# Turning a rounded numerical certificate into a proof: one C–H σ bond and one empty orbital of chlorocarbene

Chlorocarbene (CHCl, SMILES [CH]Cl). Bond lengths in Å: C–H 1.11. We keep 2 electrons in 3 atom-centred combinations of RHF/cc-pVDZ orbitals, and freeze the other 22. They are 1 = sp(C→H), 2 = s(H), 3 = p(C).

H = Σ h_pq E_pq + ½ Σ (pq|rs) (E_pq E_rs − δ_qr E_ps), where E_pq = a†_p↑ a_q↑ + a†_p↓ a_q↓. It is defined by these rounded integrals, in units of 10 millihartree, with h_pq = h_qp and (pq|rs) = (qp|rs) = (rs|pq). Any others are zero.
h11 = −107, h22 = −95, h33 = −81, h12 = −44
(11|11) = 82, (11|22) = 50, (11|33) = 59, (22|22) = 79, (22|33) = 36, (33|33) = 57
(12|12) = 2, (13|13) = 6
(11|12) = 1, (22|12) = 3, (33|12) = −1

Proved bounds are rounded outwards, and the gaps between them come from the printed numbers. Means, estimates and other approximate numbers below are rounded one at a time, so a list of them can miss its exact total in the last digit, and one that shows as zero may just be small.

Let E be the lowest energy of 2 electrons with total spin 0. A numerical solver can find a sum of squares that nearly equals H − L, but its output is inexact, so it proves nothing as it stands. The aim is to repair it while giving up as little of L as possible. We keep very few digits here, so that the cost of each step shows.

## A trial state

H is small enough to diagonalize numerically, so we use the ground state and its energy to choose a short trial state, allowing up to nine configurations and 30 determinants in all. For an upper bound, mix these configurations, where |↑↓0⟩ means a†_1↑ a†_2↓ acting on the vacuum, and so on:
φ1 = |↑↓0⟩ − |↓↑0⟩
φ2 = |200⟩
φ3 = |020⟩
φ4 = |002⟩
The determinant |↑↓0⟩ has the energy −107 − 95 + 50 = −152. By the Slater–Condon rules, the lower triangle of ⟨φi|H + 152|φj⟩ is
φ1: 4
φ2: −86, 20
φ3: −82, 2, 41
φ4: 0, 6, 0, 47
Take ψ = 50 φ1 + 48 φ2 + 36 φ3 − 2 φ4. Then ⟨ψ|H + 152|ψ⟩ = −592836 and ⟨ψ|ψ⟩ = 8604, so E ≤ −152 − 592836/8604 ≤ −220.90.

## The solver's answer

Let e_pqrs = E_pq E_rs − δ_qr E_ps, n_p = E_pp and T_pq = E_pq + E_qp, with numbers in place of subscripts, as in e1123, let N count the electrons, and let S² be the square of their total spin. P_pp = a_p↓ a_p↑ and P_pq = a_q↓ a_p↑ + a_p↓ a_q↑ remove singlet pairs. R_pq = (√2 a_q↑ a_p↑, a_q↓ a_p↑ + a_q↑ a_p↓, √2 a_q↓ a_p↓) removes a triplet pair. S_pq = ½ a_p† σ a_q, with σ the Pauli matrices, is a spin vector. Products of vectors are summed over their components. We give the solver a small penalty, refined over three runs, that favours using fewer operators. Here we let the solver use only one-electron operators and the P and R. The solver says that H − L ≈ Σ G_XY X†Y + Z, with L = −220.91, where
Z = (N − 2)(−110.5 + 58.6 n1 + 35.9 n2 + 5.6 n3 − 0.8 T12) + 11.4 S²
vanishes on the states in question. G should be positive semidefinite, which would make the first part a sum of squares. It has these blocks, shown by their lower triangles.

Block 1:
P11: 1.3
P22: 0.4, 0.1
P33: 9.1, 2.9, 63.1
P12: −0.5, −0.2, −3.8, 0.2

Block 2:
R12: 2.1

Block 3:
n1: 13.6
E12: −13, 12.4
E21: 9.8, −9.3, 7
n2: −13.4, 12.8, −9.7, 13.3
n3: −0.1, 0.1, −0.1, 0.1, 0

Block 4:
E13: 15.5
E23: 0.8, 10.8
E31: −1.5, 1.6, 0.4
E32: 2.2, −1.5, −0.5, 0.5

Block 5:
S11: 31
S12: −25.1, 20.5
S21: 17.6, −13.5, 12.3
S22: −4.1, 2.8, −3.9, 1.7
S33: −1.4, 1.3, −0.5, 0, 0.1

## What is wrong with it

First, the identity isn't exact. To find the error ε = H − L − Z − Σ G X†Y, put everything in normal order, using
P_pr†P_qs = e_pqrs + e_psrq, halved for each P with two equal indices
R_pr†R_qs = e_pqrs − e_psrq
E_qp†E_rs = e_pqrs + δ_qr E_ps
S_qp†S_rs = ¾ δ_qr E_ps − ¼ e_pqrs − ½ e_psrq
An operator and its adjoint have the same mean in a real state, so we count them together. For example, here are a few coefficients in H, less those in Z and in each block that has them:
e1112: 2 + 1.6 + 1 + 6.4 − 11.25 = −0.25
e1122: 50 − 88.8 − 0.2 − 2.1 + 26.8 + 14.35 = 0.05
e1222: 6 + 1.6 + 0.4 − 6.2 − 1.65 = 0.15
e2222: 39.5 − 27.35 − 0.05 − 13.3 + 1.275 = 0.075
e3333: 28.5 + 2.95 − 31.55 + 0.075 = −0.025
Altogether,
ε = −0.09 + 0.075 E11 + 0.3 E12 + 0.175 E33 − 0.05 e1111 − 0.25 e1112 + 0.05 e1122 − 0.05 e1212 + 0.15 e1222 − 0.1 e1313 + 0.1 e1331 + 0.2 e1332 + 0.075 e2222 + 0.1 e2323 + 0.1 e2332 − 0.025 e3333

Second, an optimal G has eigenvalues at zero, and rounding pushes some of them below it. The blocks' lowest eigenvalues, rounded down and checked exactly, are −0.071, 2.1, −0.083, −0.073 and −0.08.

## The crudest repair

The mean of each E is at most 2 in size, and that of each e at most 4. Adding up the sizes of the coefficients gives ε ≥ −0.09 − 2·0.55 − 4·1.25 = −6.19. A block whose lowest eigenvalue is −η is at least −η Σ X†X, and each X†X is at most its largest eigenvalue:
block 1: Σ X†X ≤ 1 + 1 + 1 + 2 = 5
block 3: Σ X†X ≤ 4 + 2 + 2 + 4 + 4 = 16
block 4: Σ X†X ≤ 2 + 2 + 2 + 2 = 8
block 5: Σ X†X ≤ 0.75 + 1.5 + 1.5 + 0.75 + 0.75 = 5.25
So E ≥ −220.91 − 6.19 − 5·0.071 − 16·0.083 − 8·0.073 − 5.25·0.08 = −229.787.

## Using the number of pairs

That allows every term of ε to be as bad as the limits of 2 and 4 permit, all at once, although its mean in ψ is only about 0.22. A better way is to treat ε like a Hamiltonian. For a fixed number of particles it is a constant plus a sum over pairs, with its one-particle part shared among each particle's partners. So it is at least that constant, plus the number of singlet pairs times the lowest singlet eigenvalue of that two-particle matrix, and the same for triplets. Here the electrons form 1 singlet and 0 triplet pairs, and the 4 holes 3 and 3. With the eigenvalues rounded down,
by electrons, ε ≥ −0.09 − 0.2 = −0.29
by holes, ε ≥ 0.21 − 3·0.257 − 3·0.2 = −1.161

The same method applies to the sum of the terms −η Σ X†X, whose mean in ψ is about −0.88. By electrons, it is at least −0.906. By holes, it is at least −1.351 − 3·0.112 + 3·0.222 = −1.021. So E ≥ −220.91 − 0.29 − 0.906 = −222.106.

## Letting the pair blocks absorb the errors

An error only matters in the directions where G is nearly zero. Elsewhere G can absorb it for nothing. The blocks of P and R are themselves a two-particle matrix for electrons, and those of their adjoints are one for holes. So add ε, and the terms −η Σ X†X of all the other blocks, to one of these before taking its lowest eigenvalues.
With blocks 1 and 2, by electrons, the sum is at least −0.09 − 1.003 = −1.093.
So E ≥ −220.91 − 1.093 = −222.003.

## Raising only the cheap diagonal entries

Adding η to every diagonal entry of a block costs η times the mean of Σ X†X. It may be cheaper to raise only the entries that its negative directions need, and among those to prefer an X†X with a small mean in ψ.
In block 3 the means are about 1.65, 1.46, 1.70, 1.18 and 0.00. Adding 0.03 for n1, 0.07 for E12, 0.15 for E21 and 0.12 for n3 makes it positive.
In block 4 the means are about 0.00, 0.00, 1.12 and 0.88. Adding 0.04 for E31 and 0.1 for E32 makes it positive.
In block 5 the means are about 0.44, 0.23, 0.40, 0.44 and 0.00. Adding 0.12 for S12 and 0.12 for S33 makes it positive.
With these in place of the terms in η, the sum by electrons is at least −0.09 − 0.805 = −0.895. So E ≥ −220.91 − 0.895 = −221.805.

## Writing out the squares instead

Another way to make a block positive is to write it as explicit squares. Complete the square on its largest diagonal entry, round the coefficients, and repeat until only rounding errors are left. Squares are positive however they are rounded, and what is left of the block joins ε.
block 3: 13.6|n1 − 0.96 E12 + 0.72 E21 − 0.99 n2 − 0.01 n3|²
block 4: 15.5|E13 + 0.05 E23 − 0.1 E31 + 0.14 E32|² + 10.8|E23 + 0.16 E31 − 0.15 E32|²
block 5: 31|S11 − 0.81 S12 + 0.57 S21 − 0.13 S22 − 0.05 S33|² + 2.23|S21 + 0.36 S12 − 0.72 S22 + 0.17 S33|²
With no terms in η, the sum by electrons is then at least −0.09 − 0.592 = −0.682. So E ≥ −220.91 − 0.682 = −221.592.

## What each repair costs

| repair | loss from L, in millihartree |
| --- | --- |
| adding up the sizes | 88.8 |
| counting pairs | 12.0 |
| absorbing the errors | 10.9 |
| raising only the cheap entries | 8.95 |
| writing out the squares | 6.82 |

## Result

So, rounding outwards, −221.60 ≤ E ≤ −220.90 is proved for this Hamiltonian. The window is 0.70 wide (about 7.0 millihartree). Diagonalizing in floating point gives E ≈ −220.91, which isn't part of the proof.

# The same method for one C–H σ bond and one empty orbital of chlorocarbene with its C–H bond stretched to 1.70 Å

Chlorocarbene (CHCl, SMILES [CH]Cl), with its C–H bond stretched from 1.11 to 1.70 Å. We keep 2 electrons in 3 atom-centred combinations of RHF/cc-pVDZ orbitals, and freeze the other 22. They are 1 = sp(C→H), 2 = s(H), 3 = p(C).

H = Σ h_pq E_pq + ½ Σ (pq|rs) (E_pq E_rs − δ_qr E_ps), where E_pq = a†_p↑ a_q↑ + a†_p↓ a_q↓. It is defined by these rounded integrals, in units of 10 millihartree, with h_pq = h_qp and (pq|rs) = (qp|rs) = (rs|pq). Any others are zero.
h11 = −81, h22 = −84, h33 = −67, h12 = −17
(11|11) = 66, (11|22) = 35, (11|33) = 54, (22|22) = 67, (22|33) = 28, (33|33) = 57
(12|12) = 1, (13|13) = 4
(11|12) = −1, (22|12) = 1, (33|12) = −2

Let E be the lowest energy of 2 electrons with total spin 0.

## A trial state

H is small enough to diagonalize numerically, so we use the ground state and its energy to choose a short trial state, allowing up to nine configurations and 30 determinants in all. For an upper bound, mix these configurations, where |↑↓0⟩ means a†_1↑ a†_2↓ acting on the vacuum, and so on:
φ1 = |↑↓0⟩ − |↓↑0⟩
φ2 = |200⟩
φ3 = |020⟩
The determinant |↑↓0⟩ has the energy −81 − 84 + 35 = −130. By the Slater–Condon rules, the lower triangle of ⟨φi|H + 130|φj⟩ is
φ1: 2
φ2: −36, 34
φ3: −32, 1, 29
Take ψ = 20 φ1 + 13 φ2 + 13 φ3. Then ⟨ψ|H + 130|ψ⟩ = −23575 and ⟨ψ|ψ⟩ = 1138, so E ≤ −130 − 23575/1138 ≤ −150.71.

## The solver's answer

Here we let the solver use only one-electron operators and the P and R. The solver says that H − L ≈ Σ G_XY X†Y + Z, with L = −150.76, where
Z = (N − 2)(−75.4 + 27.7 n1 + 22.3 n2 + 23.4 n3 + 1.2 T12) − 2.7 S²
vanishes on the states in question. G should be positive semidefinite, which would make the first part a sum of squares. It has these blocks, shown by their lower triangles.

Block 1:
P11: 1.8
P22: 0.8, 0.4
P33: 3.4, 1.5, 6.2
P12: −0.8, −0.4, −1.5, 0.3

Block 2:
R12: 6.6

Block 3:
n1: 9
E12: −5.8, 3.8
E21: 5.7, −3.7, 3.6
n2: −9, 5.8, −5.7, 9
n3: 0.8, −0.5, 0.5, −0.8, 0.1

Block 4:
E13: 0.4
E23: 1.5, 6
E31: 0.1, 0.3, 0
E32: 0, −0.1, 0, 0

Block 5:
S11: 8.8
S12: −5.9, 3.9
S21: 7.5, −5, 6.4
S22: 0.2, −0.1, 0.2, 0
S33: −1.2, 0.8, −1.1, 0, 0.2

Block 6:
S13: 1.2
S23: 6.5, 35.1
S31: −0.3, −1.7, 0.1
S32: 0.2, 0.8, 0, 0

## What is wrong with it

First, the identity isn't exact.
For example, here are a few coefficients in H, less those in Z and in each block that has them:
e1112: −2 − 2.4 + 1.6 + 0.2 + 2.4 = −0.2
e1221: 1 − 2.7 − 0.3 + 6.6 − 7.4 + 2.775 = −0.025
e1222: 2 − 2.4 + 0.8 − 0.2 + 0.15 = 0.35
e1331: 4 − 2.7 − 0.4 − 1.2 + 0.325 = 0.025
e2222: 33.5 − 24.325 − 0.2 − 9 = −0.025
Altogether,
ε = −0.04 + 0.05 E11 − 0.05 E12 − 0.05 E33 − 0.025 e1111 − 0.2 e1112 + 0.1 e1212 − 0.025 e1221 + 0.35 e1222 − 0.05 e1233 − 0.05 e1313 + 0.15 e1323 + 0.025 e1331 − 0.05 e1332 − 0.025 e2222 + 0.1 e2233 − 0.1 e2323 + 0.075 e2332 + 0.025 e3333

Second, an optimal G has eigenvalues at zero, and rounding pushes some of them below it. The blocks' lowest eigenvalues, rounded down and checked exactly, are −0.076, 6.6, −0.018, −0.029, −0.078 and −0.069.

## The crudest repair

Adding up the sizes of the coefficients gives ε ≥ −0.04 − 2·0.15 − 4·1.35 = −5.74. A block whose lowest eigenvalue is −η is at least −η Σ X†X, and each X†X is at most its largest eigenvalue:
block 1: Σ X†X ≤ 1 + 1 + 1 + 2 = 5
block 3: Σ X†X ≤ 4 + 2 + 2 + 4 + 4 = 16
block 4: Σ X†X ≤ 2 + 2 + 2 + 2 = 8
block 5: Σ X†X ≤ 0.75 + 1.5 + 1.5 + 0.75 + 0.75 = 5.25
block 6: Σ X†X ≤ 1.5 + 1.5 + 1.5 + 1.5 = 6
So E ≥ −150.76 − 5.74 − 5·0.076 − 16·0.018 − 8·0.029 − 5.25·0.078 − 6·0.069 = −158.2235.

## Using the number of pairs

That allows every term of ε to be as bad as the limits of 2 and 4 permit, all at once, although its mean in ψ is only about 0.03. A better way is to treat ε like a Hamiltonian. Here the electrons form 1 singlet and 0 triplet pairs, and the 4 holes 3 and 3. With the eigenvalues rounded down,
by electrons, ε ≥ −0.04 − 0.366 = −0.406
by holes, ε ≥ 0.16 − 3·0.442 − 3·0.062 = −1.352

The same method applies to the sum of the terms −η Σ X†X, whose mean in ψ is about −0.52. By electrons, it is at least −0.539. By holes, it is at least −0.596 − 3·0.078 + 3·0.059 = −0.653. So E ≥ −150.76 − 0.406 − 0.539 = −151.705.

## Letting the pair blocks absorb the errors

The blocks of P and R are themselves a two-particle matrix for electrons, and those of their adjoints are one for holes. So add ε, and the terms −η Σ X†X of all the other blocks, to one of these before taking its lowest eigenvalues.
With blocks 1 and 2, by electrons, the sum is at least −0.04 − 0.691 = −0.731.
So E ≥ −150.76 − 0.731 = −151.491.

## Raising only the cheap diagonal entries

In block 3 the means are about 1.30, 1.70, 1.70, 1.30 and 0.00. Adding 0.03 for E21 makes it positive.
In block 4 the means are about 0.00, 0.00, 1.00 and 1.00. Adding 0.11 for E13, 0.03 for E31 and 0.01 for E32 makes it positive.
In block 5 the means are about 0.53, 0.22, 0.22, 0.53 and 0.00. Adding 0.08 for S12, 0.06 for S21, 0.07 for S22 and 0.15 for S33 makes it positive.
In block 6 the means are about 0.00, 0.00, 0.75 and 0.75. Adding 0.1 for S13, 0.02 for S31 and 0.08 for S32 makes it positive.
With these in place of the terms in η, the sum by electrons is at least −0.04 − 0.544 = −0.584. So E ≥ −150.76 − 0.584 = −151.344.

## Writing out the squares instead

block 3: 9|n1 − 0.64 E12 + 0.63 E21 − n2 + 0.09 n3|²
block 4: 6|E23 + 0.25 E13 + 0.05 E31 − 0.02 E32|²
block 5: 8.8|S11 − 0.67 S12 + 0.85 S21 + 0.02 S22 − 0.14 S33|²
block 6: 35.1|S23 + 0.19 S13 − 0.05 S31 + 0.02 S32|²
With no terms in η, the sum by electrons is then at least −0.04 − 0.072 = −0.112. So E ≥ −150.76 − 0.112 = −150.872.

## What each repair costs

| repair | loss from L, in millihartree |
| --- | --- |
| adding up the sizes | 74.6 |
| counting pairs | 9.45 |
| absorbing the errors | 7.31 |
| raising only the cheap entries | 5.84 |
| writing out the squares | 1.12 |

## Result

So, rounding outwards, −150.88 ≤ E ≤ −150.71 is proved for this Hamiltonian. The window is 0.17 wide (about 1.7 millihartree). Diagonalizing in floating point gives E ≈ −150.76, which isn't part of the proof.

# The same method for one C–H σ bond and one empty orbital of chlorocarbene with its C–H bond stretched to 2.40 Å

Chlorocarbene (CHCl, SMILES [CH]Cl), with its C–H bond stretched from 1.11 to 2.40 Å. We keep 2 electrons in 3 atom-centred combinations of RHF/cc-pVDZ orbitals, and freeze the other 22. They are 1 = p(C→H), 2 = s(H), 3 = pz(C).

H = Σ h_pq E_pq + ½ Σ (pq|rs) (E_pq E_rs − δ_qr E_ps), where E_pq = a†_p↑ a_q↑ + a†_p↓ a_q↓. It is defined by these rounded integrals, in units of 10 millihartree, with h_pq = h_qp and (pq|rs) = (qp|rs) = (rs|pq). Any others are zero.
h11 = −63, h22 = −72, h33 = −57, h12 = −6
(11|11) = 57, (11|22) = 25, (11|33) = 51, (22|22) = 59, (22|33) = 21, (33|33) = 57
(12|12) = 1, (13|13) = 3
(11|12) = −2, (33|12) = −2

Let E be the lowest energy of 2 electrons with total spin 0.

## A trial state

H is small enough to diagonalize numerically, so we use the ground state and its energy to choose a short trial state, allowing up to nine configurations and 30 determinants in all. For an upper bound, mix these configurations, where |↑↓0⟩ means a†_1↑ a†_2↓ acting on the vacuum, and so on:
φ1 = |↑↓0⟩ − |↓↑0⟩
φ2 = |200⟩
φ3 = |020⟩
The determinant |↑↓0⟩ has the energy −63 − 72 + 25 = −110. By the Slater–Condon rules, the lower triangle of ⟨φi|H + 110|φj⟩ is
φ1: 2
φ2: −16, 41
φ3: −12, 1, 25
Take ψ = 20 φ1 + 7 φ2 + 8 φ3. Then ⟨ψ|H + 110|ψ⟩ = −3799 and ⟨ψ|ψ⟩ = 913, so E ≤ −110 − 3799/913 ≤ −114.16.

## The solver's answer

Here we let the solver use only one-electron operators and the P and R. The solver says that H − L ≈ Σ G_XY X†Y + Z, with L = −114.17, where
Z = (N − 2)(−57.1 + 17 n1 + 18.9 n2 + 20.7 n3 − 0.5 T12) − 5.4 S²
vanishes on the states in question. G should be positive semidefinite, which would make the first part a sum of squares. It has these blocks, shown by their lower triangles.

Block 1:
P11: 2.4
P22: 0.2, 0
P33: 2.9, 0.3, 3.6
P12: −0.4, 0, −0.5, 0.1

Block 2:
P13: 0.5
P23: −0.1, 0

Block 3:
R12: 4.4

Block 4:
R13: 2.9
R23: −0.4, 0.1

Block 5:
n1: 6.7
E12: −2.3, 0.8
E21: 2.7, −0.9, 1.1
n2: −6.8, 2.3, −2.7, 6.8
n3: 3.7, −1.3, 1.5, −3.7, 2

Block 6:
E13: 0
E23: 0.2, 1.7

Block 7:
S11: 0.7
S12: −0.5, 0.3
S21: 2.4, −1.8, 9.1
S22: −0.4, 0.3, −1.4, 0.2
S33: −0.1, 0, −0.2, 0, 0

Block 8:
S13: 0.2
S23: 2.5, 27.9
S31: −0.1, −0.7, 0
S32: 0, 0.2, 0, 0

## What is wrong with it

First, the identity isn't exact.
For example, here are a few coefficients in H, less those in Z and in each block that has them:
e1112: −4 + 1 + 0.8 − 0.8 + 2.85 = −0.15
e1133: 51 − 40.4 − 0.5 − 2.9 − 7.4 − 0.05 + 0.1 = −0.15
e1221: 1 − 5.4 − 0.1 + 4.4 − 1.9 + 1.95 = −0.05
e1331: 3 − 5.4 − 0.5 + 2.9 − 0.1 + 0.05 = −0.05
e2233: 21 − 42.3 − 0.1 + 7.4 + 13.95 = −0.05
Altogether,
ε = −0.03 − 0.15 E12 + 0.075 E22 + 0.075 E33 + 0.075 e1111 − 0.15 e1112 − 0.15 e1133 − 0.1 e1212 − 0.05 e1221 + 0.15 e1222 − 0.05 e1313 − 0.05 e1323 − 0.05 e1331 + 0.05 e1332 − 0.1 e2222 − 0.05 e2233 − 0.025 e2332 − 0.05 e3333

Second, an optimal G has eigenvalues at zero, and rounding pushes some of them below it. The blocks' lowest eigenvalues, rounded down and checked exactly, are −0.054, −0.02, 4.4, 0.043, −0.062, −0.024, −0.091 and −0.06.

## The crudest repair

Adding up the sizes of the coefficients gives ε ≥ −0.03 − 2·0.3 − 4·1.1 = −5.03. A block whose lowest eigenvalue is −η is at least −η Σ X†X, and each X†X is at most its largest eigenvalue:
block 1: Σ X†X ≤ 1 + 1 + 1 + 2 = 5
block 2: Σ X†X ≤ 2 + 2 = 4
block 5: Σ X†X ≤ 4 + 2 + 2 + 4 + 4 = 16
block 6: Σ X†X ≤ 2 + 2 = 4
block 7: Σ X†X ≤ 0.75 + 1.5 + 1.5 + 0.75 + 0.75 = 5.25
block 8: Σ X†X ≤ 1.5 + 1.5 + 1.5 + 1.5 = 6
So E ≥ −114.17 − 5.03 − 5·0.054 − 4·0.02 − 16·0.062 − 4·0.024 − 5.25·0.091 − 6·0.06 = −121.47575.

## Using the number of pairs

That allows every term of ε to be as bad as the limits of 2 and 4 permit, all at once, although its mean in ψ is only about −0.11. A better way is to treat ε like a Hamiltonian. Here the electrons form 1 singlet and 0 triplet pairs, and the 4 holes 3 and 3. With the eigenvalues rounded down,
by electrons, ε ≥ −0.03 − 0.18 = −0.21
by holes, ε ≥ −0.43 − 3·0.213 + 3·0.032 = −0.973

The same method applies to the sum of the terms −η Σ X†X, whose mean in ψ is about −0.70. By electrons, it is at least −0.707. By holes, it is at least −1.094 − 3·0.065 + 3·0.11 = −0.959. So E ≥ −114.17 − 0.21 − 0.707 = −115.087.

## Letting the pair blocks absorb the errors

The blocks of P and R are themselves a two-particle matrix for electrons, and those of their adjoints are one for holes. So add ε, and the terms −η Σ X†X of all the other blocks, to one of these before taking its lowest eigenvalues.
With blocks 1, 2, 3 and 4, by electrons, the sum is at least −0.03 − 0.702 = −0.732.
So E ≥ −114.17 − 0.732 = −114.902.

## Raising only the cheap diagonal entries

In block 5 the means are about 1.09, 1.89, 1.86, 1.16 and 0.00. Adding 0.11 for n1, 0.01 for E12 and 0.29 for n3 makes it positive.
In block 6 the means are about 0.00 and 0.00. Adding 0.03 for E13 makes it positive.
In block 7 the means are about 0.66, 0.11, 0.08, 0.66 and 0.00. Adding 0.09 for S12, 0.05 for S22 and 0.24 for S33 makes it positive.
In block 8 the means are about 0.00, 0.00, 0.74 and 0.76. Adding 0.16 for S13, 0.03 for S31 and 0.01 for S32 makes it positive.
With these in place of the terms in η, the sum by electrons is at least −0.03 − 0.761 = −0.791. So E ≥ −114.17 − 0.791 = −114.961.

## Writing out the squares instead

block 5: 6.8|n2 − n1 + 0.34 E12 − 0.4 E21 − 0.54 n3|²
block 6: 1.7|E23 + 0.12 E13|²
block 7: 9.1|S21 + 0.26 S11 − 0.2 S12 − 0.15 S22 − 0.02 S33|²
block 8: 27.9|S23 + 0.09 S13 − 0.03 S31 + 0.01 S32|²
With no terms in η, the sum by electrons is then at least −0.03 − 0.288 = −0.318. So E ≥ −114.17 − 0.318 = −114.488.

## What each repair costs

| repair | loss from L, in millihartree |
| --- | --- |
| adding up the sizes | 73.1 |
| counting pairs | 9.17 |
| absorbing the errors | 7.32 |
| raising only the cheap entries | 7.91 |
| writing out the squares | 3.18 |

## Result

So, rounding outwards, −114.49 ≤ E ≤ −114.16 is proved for this Hamiltonian. The window is 0.33 wide (about 3.3 millihartree). Diagonalizing in floating point gives E ≈ −114.17, which isn't part of the proof.